Bounds from concavity in the Hubbard model on a chain with triangles, four-rings and four sites per cell at n = 3/8

Spin-½ electrons move on an infinite one-dimensional lattice with sites A, B, C and D in each cell. Each cell's bonds, with the far end's cell offset in brackets, are of four types:
  α: A–B
  β: A–D, A–D(1)
  γ: C–D, D–C(1)
  δ: C–C(1)
Coordination numbers are 3 for A, 1 for B, and 4 for C and D.

  H = −Σ_bonds t T_ij + Σ_sites U d_i,

with T_ij = Σ_σ (c†_iσ c_jσ + h.c.), n_i = n_i↑ + n_i↓ and d_i = n_i↑ n_i↓. Here t = 1 and U = 10. There are n = 3/8 electrons per site, or 3/2 per cell, and e is the ground-state energy per site. What do energy bounds at other values of U prove about w = ⟨∂H/∂U⟩ per site, in any ground state at U = 10?

Bounds on e and w are rounded outwards (lower ones down, upper ones up). Gaps come from the printed numbers.

Here w = 0.25⟨d_i on A⟩ + 0.25⟨d_i on B⟩ + 0.25⟨d_i on C⟩ + 0.25⟨d_i on D⟩, averaged over equivalent terms. The ground state at U = 10 is a trial state at any other U, so e(U) ≤ e(10) + (U − 10)w. A lower bound at a larger U therefore limits w from below, and one at a smaller U from above.

Lower bounds come from Anderson's argument. In a symmetry-averaged state equivalent terms have equal means, so one cell of H − μ Σ n_i has the same mean as any cluster operator h with the same total coefficient for each type of term. That mean is at least the lowest level of h over all particle numbers, or the sum of these if several clusters share h. The coefficients are optimized on the sites A0 C0 D0 C1 (I) and A0 B0 D0 C1 (II), and then on A0 B0 C0 D0 C1 D1 C2, there with T_ij and S_i·S_j allowed on further pairs (S_i the spin at i), in 0.8 s a point. Sites are named by position, so B1 is site B of cell 1. Upper bounds are from matrix-product states of bond dimension up to 56. The gap between the two is given relative to the energy that the upper bound gains over uncorrelated sites, filled at random so as to minimize just the on-site terms. These have energy 0.

At U = 10, with sites numbered from 1 as listed, the coefficients on four sites, at μ = −2.15, round to
  h on I = −1.03 T_13 − 1.47(T_23 + T_34)/2 − T_24 + 4.62 d_1 + 8.63(d_2 + d_4)/2 + 6.66 d_3 + 1.02 n_1 + 1.97(n_2 + n_4)/2 + 1.45 n_3.
  h on II = −T_12 − 0.97 T_13 − 0.53 T_34 + 5.38 d_1 + 10 d_2 + 1.37 d_4 + 3.34 d_3 + 1.13 n_1 + 2.15 n_2 + 0.18 n_4 + 0.7 n_3.
With 0, 1, 2, … electrons the lowest levels are about 0.00, −0.712, −0.720, 0.44, 2.77, 7.68, 13.79, 20.09, 28.79 on I; 0.00, −0.485, −0.483, 0.40, 2.02, 4.54, 8.89, 16.08, 28.41 on II. The proved minima give e ≥ [−0.7197 − 0.4846 − 2.15 × 1.5]/4 ≥ −1.108.

At U = 20, the coefficients on four sites, at μ = −1.73, round to
  h on I = −0.96 T_13 − 1.42(T_23 + T_34)/2 − T_24 + 8.5 d_1 + 17.01(d_2 + d_4)/2 + 12.74 d_3 + 0.79 n_1 + 1.59(n_2 + n_4)/2 + 1.15 n_3.
  h on II = −T_12 − 1.04 T_13 − 0.58 T_34 + 11.5 d_1 + 20 d_2 + 2.99 d_4 + 7.26 d_3 + 0.94 n_1 + 1.73 n_2 + 0.14 n_4 + 0.58 n_3.
The levels are about 0.00, −0.884, −0.888, 0.24, 2.64, 11.24, 20.76, 31.06, 45.31 on I; 0.00, −0.700, −0.701, 0.29, 2.53, 5.87, 13.87, 26.69, 48.53 on II. The proved minima give e ≥ [−0.8884 − 0.7012 − 1.73 × 1.5]/4 ≥ −1.047. A separate certificate, not shown, has less rounded coefficients, and its own minima over all particle numbers give −1.046.

The table's other lower bounds, including all those on 7 sites, come from separate certificates that are not shown. Unless stated otherwise, what follows uses the better lower bound in each row.
U | lower bound, 4 sites | lower bound, 7 sites | upper bound | gap
0 | −1.336 | −1.061 | – | –
2.5 | −1.241 | −0.987 | – | –
5 | −1.180 | −0.944 | −0.854 | 11%
7.5 | −1.138 | −0.918 | – | –
10 | −1.108 | −0.900 | −0.814 | 11%
15 | −1.069 | −0.879 | – | –
20 | −1.046 | −0.866 | −0.785 | 10%
30 | −1.022 | −0.852 | – | –
40 | −1.009 | −0.845 | – | –

The chords from U = 10 are:
  to 0: w ≤ (−0.814 + 1.061)/10 ≤ 0.025
  to 2.5: w ≤ (−0.814 + 0.987)/7.5 ≤ 0.024
  to 5: w ≤ (−0.814 + 0.944)/5 ≤ 0.026
  to 7.5: w ≤ (−0.814 + 0.918)/2.5 ≤ 0.042
  to 15: w ≥ (−0.879 + 0.814)/5 ≥ −0.013
  to 20: w ≥ (−0.866 + 0.814)/10 ≥ −0.006
  to 30: w ≥ (−0.852 + 0.814)/20 ≥ −0.002
  to 40: w ≥ (−0.845 + 0.814)/30 ≥ −0.002
So −0.002 ≤ w ≤ 0.024, from U = 40 and 2.5. The trial state has 0.005 (uncertified). With four sites the range is −0.007 to 0.053. The short chord to 15 is not the best, and over so small a step the gap 0.086 amounts to 0.017 in w. The lower limit adds nothing to the obvious w ≥ 0.

At U = 5 the best chords go to 40 and 0: w ≥ (−0.845 + 0.854)/35 ≥ 0.000 and w ≤ (−0.854 + 1.061)/5 ≤ 0.042, against 0.012 in the trial state.
At U = 20 the best chords go to 40 and 5: w ≥ (−0.845 + 0.785)/20 ≥ −0.003 and w ≤ (−0.785 + 0.944)/15 ≤ 0.011, against 0.002 in the trial state.
These two ranges overlap, so they do not prove that w changes at all. Concavity also fills in the table: e(12.5) is at least the average of −0.900 and −0.879, so at least −0.890, and at most −0.814 + 2.5 × (0.024) ≤ −0.754.